Is there a gap in a chain that penalizes one entangled pair state?

Each site of an infinite chain has the states |0⟩, |1⟩, |2⟩, |3⟩, and H = Σhᵢ, where hᵢ acts on 2 consecutive sites as P₁ + P₂, with orthogonal projectors on
P₁: |03⟩ + |11⟩ − |20⟩ + |32⟩
P₂: the span of |23⟩, |33⟩
Bound Δ, the infimum of the positive spectrum over all finite defects and domain walls between zero-energy states.

All bounds are rounded outwards (lower ones down, upper ones up). The percentage width comes from the printed bounds, as does the percentage after “at least”, which is rounded down.

Up to period 3, the repeating patterns on which no term acts are 0, 2, 01, 12, 13, 001, 013, 021 and 122.

Upper bounds. H maps a finite defect in such patterns only to other shapes and positions of it, and any positive level among these is at least Δ (z is the Bloch phase per step, tried at ±1). A search of hundreds of defects for low levels gave these examples:
- …000 3 222…, …000 11 222… and …000 20 222… form a closed class, which travels in steps of 1. On it 4H = [[2+z+z⁻¹,1+z⁻¹,−1−z⁻¹], [1+z,1,−1], [−1−z,−1,1]]. At z = −1 there are 2 zero modes, and the next level is 1/2.
- …1212 0 3131…, …2121 1 1313…, …2121 03 3131…, …2121 32 3131…, …1212 20 1313… and …1212 32 1313… form a closed class, which travels in steps of 2. On it 4H = [[2,−1+z⁻¹,−1,−1,−1,1], [−1+z,2,1,1,−z,z], [−1,1,5,1,0,0], [−1,1,1,5,0,0], [−1,−z⁻¹,0,0,1,−1], [1,z⁻¹,0,0,−1,5]]. At z = −1 there is 1 zero mode, and the next level is at most 0.0761205, a root of 8x⁴ − 32x³ + 40x² − 16x + 1.

On 3 sites, h₁+h₂ splits the strings on which it acts into connected classes:
003 011 020 032 112 202 322 (and 1 more with this spectrum): [[1,1,−1,1,0,0,0], [1,1,−1,1,0,0,0], [−1,−1,1,−1,0,0,0], [1,1,−1,2,1,−1,1], [0,0,0,1,1,−1,1], [0,0,0,−1,−1,1,−1], [0,0,0,1,1,−1,1]]/4, eigenvalues 0 (×5), 3/4, 5/4
023 (and 7 more with this spectrum): 1
030 110 200 303 311 320 332: [[1,1,−1,0,0,1,0], [1,1,−1,0,0,1,0], [−1,−1,1,0,0,−1,0], [0,0,0,1,1,−1,1], [0,0,0,1,1,−1,1], [1,1,−1,−1,−1,2,−1], [0,0,0,1,1,−1,5]]/4, characteristic polynomial x⁴(x − 1)(16x² − 32x + 11), eigenvalues 0 (×4), (4 − √5)/4, 1, (4 + √5)/4
033 113 203 211 220 232 323: [[5,1,−1,0,0,0,1], [1,1,−1,0,0,0,1], [−1,−1,2,1,−1,1,−1], [0,0,1,1,−1,1,0], [0,0,−1,−1,1,−1,0], [0,0,1,1,−1,5,0], [1,1,−1,0,0,0,5]]/4, characteristic polynomial x²(x − 1)(16x⁴ − 64x³ + 83x² − 38x + 5), eigenvalues 0 (×2), 0.221, 0.546, 1, 1.45, …
233 (and 1 more with this spectrum): 2

Lower bounds. Let εₘ be the least nonzero level of m consecutive terms with open ends. Terms more than 1 apart commute, so their products are ≥ 0, and ‖h‖ ≤ 1. Squaring the block and adding its translates, as Knabe did, then gives Δ ≥ (mεₘ − 1)/(m − 1), which no length below makes positive. More flexibly, a semidefinite program makes Σᵢⱼhᵢhⱼ/(m − |i − j|) − γΣhᵢ/m + Y⊗1 − 1⊗Y ≥ 0 on the block, where Y acts on the excited states of m − 1 terms, within each class of strings that they connect. Over all translates Y cancels and only distant products are missing, so H² ≥ γH and Δ ≥ γ.
m | largest matrix | εₘ ≥ | in the class of | unknowns in Y | γ | seconds
2 | 7 | 0.2213 | 033 | 3 | fails (≈ −0.45) | 0.03
3 | 28 | 0.1725 | 0030 | 37 | fails (≈ −0.0051) | 0.07
4 | 58 | 0.1362 | 03313 | 397 | 0.0511 | 0.9
5 | 232 | 0.1215 | 003001 | 4417 | 0.0761204 | 20

What mattered at m = 4. Each version of that inequality is limited by a worst block state (uncertified), whose products at distance 0, 1, … add up to about the best γ, in units of its energy. With Y = 0 it has 17, 23, 33, 27% of its energy on successive terms, whereas Y forces equal shares.
version | % of its energy in the leading parts of h | products by distance | γ
Y = 0 | P₁: 64, P₂: 36 | 1.000, −1.152, ≈0, ≈0 | none
no products beyond distance 1 | P₁: 58, P₂: 42 | 1.000, −1.072 | none
full | P₁: 61, P₂: 39 | 1.0000, −0.9749, 0.0254, 0.0007 | 0.0511

So 0.0761204 ≤ Δ ≤ 0.0761205, a width of under 0.001% of the upper bound. The level ε₅ exceeds Δ by at least 59%.